A characteristic polynomial for the quantum dimer model on a pentagonal prism

The bonds ⟨ij⟩ are 1–2, 1–5, 1–6, 2–3, 2–7, 3–4, 3–8, 4–5, 4–9, 5–10, 6–7, 6–10, 7–8, 8–9, 9–10. The states are the coverings of all sites by disjoint bonds. Each way of re-pairing two dimers has amplitude −t, and adds v to the energy of the covering that allows it. Enclose the lowest eigenvalue E₀ for
  (a) t = 3; v = −4
  (b) t = 1; v = −2
  (c) t = 1; v = −4
  (d) t = 2; v = 3

Bounds are rounded outwards (lower ones down, upper ones up). Percentages come from the rounded numbers as printed.

(a) No off-diagonal element is positive, so by Perron–Frobenius some ground state is nonnegative and has every symmetry. Up to the site permutations (1 10 4 8 2 6 5 9 3 7) and (1 4)(2 3)(6 9)(7 8), the amplitudes (with their weights) are ψ₁ on [1–2 3–4 5–10 6–7 8–9] (5), ψ₂ on [1–2 3–8 4–9 5–10 6–7] (5), ψ₃ on [1–6 2–7 3–8 4–9 5–10] (1). The weight w counts the configurations that share an amplitude. H is symmetric for the squared norm Σ wψ², and ⟨H⟩ = Σ wψ(Hψ)/Σ wψ². On the amplitudes, H acts as
  (Hψ)₁ = −8ψ₁ − 6ψ₂
  (Hψ)₂ = −6ψ₁ − 12ψ₂ − 3ψ₃
  (Hψ)₃ = −15ψ₂ − 20ψ₃
The sums of the principal minors, size by size, are −8 − 12 − 20 = −40; 60 + 160 + 195 = 415; −840. So q(x) = det(x − H) = x³ + 40x² + 415x + 840.

Expand about a whole number just below the spectrum: q(−25 + u) = u³ − 35u² + 290u − 160. The roots u are real because H is Hermitian, and positive because the signs alternate. With cₖ the coefficient of uᵏ, Σ 1/u = −c₁/c₀ and Σ 1/u² = (c₁² − 2c₀c₂)/c₀², and each sum exceeds the term of the lowest root. Σ 1/u = 29/16 gives E₀ ≥ −24.4483 (Newton's step), and Σ 1/u² = (290² − 2·160·35)/160² gives E₀ ≥ −25 + 160/√72900 ≥ −24.4075. The quotient of the sums is a weighted mean of the roots, so E₀ ≤ −25 + 290·160/72900 ≤ −24.3635. The trial state ψ = (1, 3, 10) has Hψ = (−26, −72, −245) and ⟨H⟩ = (−130 − 1080 − 2450)/(5 + 45 + 100) = −122/5 = −24.4.

Hence −24.4075 ≤ E₀ ≤ −24.4, a gap of 0.17% of the trial energy's depth below the best unsymmetrized configuration (at −20). Numerically (uncertified) E₀ ≈ −24.40648, so the upper bound has 86% of the slack.

(b) Now
  (Hψ)₁ = −4ψ₁ − 2ψ₂
  (Hψ)₂ = −2ψ₁ − 6ψ₂ − ψ₃
  (Hψ)₃ = −5ψ₂ − 10ψ₃
The minors add to −4 − 6 − 10 = −20; 20 + 40 + 55 = 115; −180. So q(x) = x³ + 20x² + 115x + 180.

Now q(−12 + u) = u³ − 16u² + 67u − 48. Σ 1/u = 67/48 gives E₀ ≥ −11.2836, and Σ 1/u² = (67² − 2·48·16)/48² gives E₀ ≥ −12 + 48/√2953 ≥ −11.1167. Their quotient gives E₀ ≤ −12 + 67·48/2953 ≤ −10.9109. The trial state ψ = (1, 3, 12) has Hψ = (−10, −32, −135) and ⟨H⟩ = (−50 − 480 − 1620)/(5 + 45 + 144) = −1075/97 ≤ −11.0824.

Hence −11.1167 ≤ E₀ ≤ −11.0824, a gap of 3.2% of the trial energy's depth below the best unsymmetrized configuration (at −10). Numerically E₀ ≈ −11.1017, so the upper bound has 56% of the slack.

(c) Now
  (Hψ)₁ = −8ψ₁ − 2ψ₂
  (Hψ)₂ = −2ψ₁ − 12ψ₂ − ψ₃
  (Hψ)₃ = −5ψ₂ − 20ψ₃
The minors add to −8 − 12 − 20 = −40; 92 + 160 + 235 = 487; −1800. So q(x) = x³ + 40x² + 487x + 1800.

Now q(−21 + u) = u³ − 23u² + 130u − 48. Σ 1/u = 65/24 gives E₀ ≥ −20.6308, and Σ 1/u² = (130² − 2·48·23)/48² gives E₀ ≥ −21 + 48/√14692 ≥ −20.6040. Their quotient gives E₀ ≤ −21 + 130·48/14692 ≤ −20.5752. The trial state ψ = (0, 1, 9) has Hψ = (−2, −21, −185) and ⟨H⟩ = (−105 − 1665)/(5 + 81) = −885/43 ≤ −20.5813.

Hence −20.6040 ≤ E₀ ≤ −20.5813, a gap of 3.9% of the trial energy's depth below the best unsymmetrized configuration (at −20). Numerically E₀ ≈ −20.6034, so the upper bound has 97% of the slack.

(d) Now
  (Hψ)₁ = 6ψ₁ − 4ψ₂
  (Hψ)₂ = −4ψ₁ + 9ψ₂ − 2ψ₃
  (Hψ)₃ = −10ψ₂ + 15ψ₃
The minors add to 6 + 9 + 15 = 30; 38 + 90 + 115 = 243; 450. So q(x) = x³ − 30x² + 243x − 450.

Now q(2 + u) = u³ − 24u² + 135u − 76. Σ 1/u = 135/76 gives E₀ ≥ 2.5629, and Σ 1/u² = (135² − 2·76·24)/76² gives E₀ ≥ 2 + 76/√14577 ≥ 2.6294. Their quotient gives E₀ ≤ 2 + 135·76/14577 ≤ 2.7039. The trial state ψ = (6, 5, 4) has Hψ = (16, 13, 10) and ⟨H⟩ = (480 + 325 + 40)/(180 + 125 + 16) = 845/321 ≤ 2.6324.

Hence 2.6294 ≤ E₀ ≤ 2.6324, a gap of 0.089% of the trial energy's depth below the best unsymmetrized configuration (at 6). Numerically E₀ ≈ 2.63213, so the lower bound has 91% of the slack.